The mixture A₅B₂C₂ in a three-dimensional trap, with Gaussian forces

Five bosons A of mass 1, two bosons B of mass 4 and two bosons C of mass 1 move in ℝ³, each with p²/2m + ½mx² (ħ = ω = 1). A pair at distance r has V = 0 for AA, V = 0.5 exp(−r²) for AB, V = 0.5 exp(−r²) for AC, V = exp(−r²) for BB, V = 0.5 exp(−r²) for BC and V = −exp(−r²) for CC. E is the ground-state energy.

Bounds, including those on the pairs' levels, are rounded outwards (lower ones down, upper ones up); a tiny safety margin can shift even round values. The gap and percentages come from the printed numbers.

The total mass is 5 + 8 + 2 = 15. Post's identity makes H − 3/2 a sum of pair terms ½wp² + ½kr² + V, with k = mm′/15 and w = (m + m′)²/(15mm′). Bazley's projection certifies their levels.
pair | number | k | w | √(wk) | first order | level ≥
AA | 10 | 1/15 | 4/15 | 0.1333 | 0.2000 + 0 | 0.1999
AB | 10 | 4/15 | 5/12 | 0.3333 | 0.5000 + 0.1481 | 0.6297
AC | 10 | 1/15 | 4/15 | 0.1333 | 0.2000 + 0.0962 | 0.2693
BB | 1 | 16/15 | 4/15 | 0.5333 | 0.8000 + 0.5443 | 1.2895
BC | 4 | 4/15 | 5/12 | 0.3333 | 0.5000 + 0.1481 | 0.6297
CC | 1 | 1/15 | 4/15 | 0.1333 | 0.2000 − 0.1925 | −0.1410
So E ≥ 1.5 + 10 × 0.1999 + 10 × 0.6297 + 10 × 0.2693 + 1.2895 + 4 × 0.6297 − 0.1410 = 16.1563.

The internal kinetic energy of A₅, B₂ and C₂ can be reshared, since any normalized mix of pᵢ − P/N, pⱼ − P′/N′ and two species' relative momentum is conjugate to r, with P and P′ their total momenta. A share s from N bosons of total mass M gives like pairs w = 4s/M, and n unlike pairs √w = Σ√(s(N − 1)²/Mn) + √((M + M′)²/15MM′n). A gives 0.44 (was 1/3) to AA, 0.46 (was 8/15) to AB and 0.1 (was 2/15) to AC; B gives 0.38 (was 1/3) to AB, 0.47 (was 8/15) to BB and 0.15 (was 2/15) to BC; C gives 0.21 (was 1/3) to AC, 0.38 (was 8/15) to BC and 0.41 (was 2/15) to CC (0.68 s to optimize).
pair | w, rounded down | √(wk) | first order | level ≥
AA | 0.44 × 4/5 ≥ 0.35200 | 0.15319 | 0.2298 + 0 | 0.2297
AB | [√(0.46 × 8/25) + √(0.38 × 1/80) + √(169/6000)]² ≥ 0.38491 | 0.3204 | 0.4806 + 0.1531 | 0.6140
AC | [√(0.1 × 8/25) + √(0.21 × 1/20) + √(49/1500)]² ≥ 0.21353 | 0.1193 | 0.1790 + 0.1073 | 0.2533
BB | 0.47 × 1/2 ≥ 0.23500 | 0.50067 | 0.7510 + 0.5614 | 1.2549
BC | [√(0.15 × 1/32) + √(0.38 × 1/8) + √(5/48)]² ≥ 0.37107 | 0.314566 | 0.4718 + 0.1554 | 0.6070
CC | 0.41 × 2 ≥ 0.82000 | 0.2338 | 0.3507 − 0.1045 | 0.1985
Now E ≥ 1.5 + 10 × 0.2297 + 10 × 0.6140 + 10 × 0.2533 + 1.2549 + 4 × 0.6070 + 0.1985 = 16.3514.

From above take exp(−½Σar²), with a = 0.068 for AA, 0.21 for AB, 0.04 for AC, 0.74 for BB, 0.21 for BC and 0.13 for CC. A pair has ⟨r²⟩ = (3/2)R and ⟨exp(−r²)⟩ = (1 + R)^(−3/2), where R is its resistance in a network of conductances a. Modes within A have stiffness 5 × 0.068 + 2 × 0.21 + 2 × 0.04 = 0.84, within B have stiffness 5 × 0.21 + 2 × 0.74 + 2 × 0.21 = 2.95 and within C have stiffness 5 × 0.04 + 2 × 0.21 + 2 × 0.13 = 0.88. Energies are rounded up.
pair | R | (3/4)a(1/m + 1/m′) | (3/4)kR | ⟨V⟩ | all such pairs
AA | 2/0.84 ≈ 2.381 | 0.10200 | 0.11905 | 0 | 2.21050
AB | (4/5)/0.84 + (1/2)/2.95 + 1/2.371 ≈ 1.54364 | 0.19688 | 0.30873 | 0.12325 | 6.28860
AC | (4/5)/0.84 + (1/2)/0.88 + 1/1.000 ≈ 2.5206 | 0.06000 | 0.12603 | 0.07570 | 2.61730
BB | 2/2.95 ≈ 0.677966 | 0.27750 | 0.54238 | 0.46008 | 1.27996
BC | (1/2)/2.95 + (1/2)/0.88 + 1/1.176 ≈ 1.58801 | 0.19688 | 0.31761 | 0.12010 | 2.53836
CC | 2/0.88 ≈ 2.2727 | 0.19500 | 0.11364 | −0.16890 | 0.13974
With the centre of mass, E ≤ 16.5745.

So 16.3514 ≤ E ≤ 16.5745. The gap 0.2231 is 7.2% of the trial state's Σ|⟨V⟩| = 3.10, and resharing closed 47% of Post's. Gaussians of the unrounded widths overshoot the reshared levels by totals of 0.0023 for AA, 0.0499 for AB, 0.1197 for AC, 0.0075 for BB, 0.0239 for BC and 0.0168 for CC, leaving 0.0030 for the trial state's extra kinetic energy and rounding. Repulsion wins, as E is above the free 13.5.

Changing only AB gives:
V for AB | A's share to AB | Post | reshared | upper
−0.5 exp(−r²) | 0.675 | 13.184 | 13.505 | 13.762
0.25 exp(−r²) | 0.51 | 15.552 | 15.739 | 15.935
exp(−r²) | 0.39 | 17.130 | 17.354 | 17.748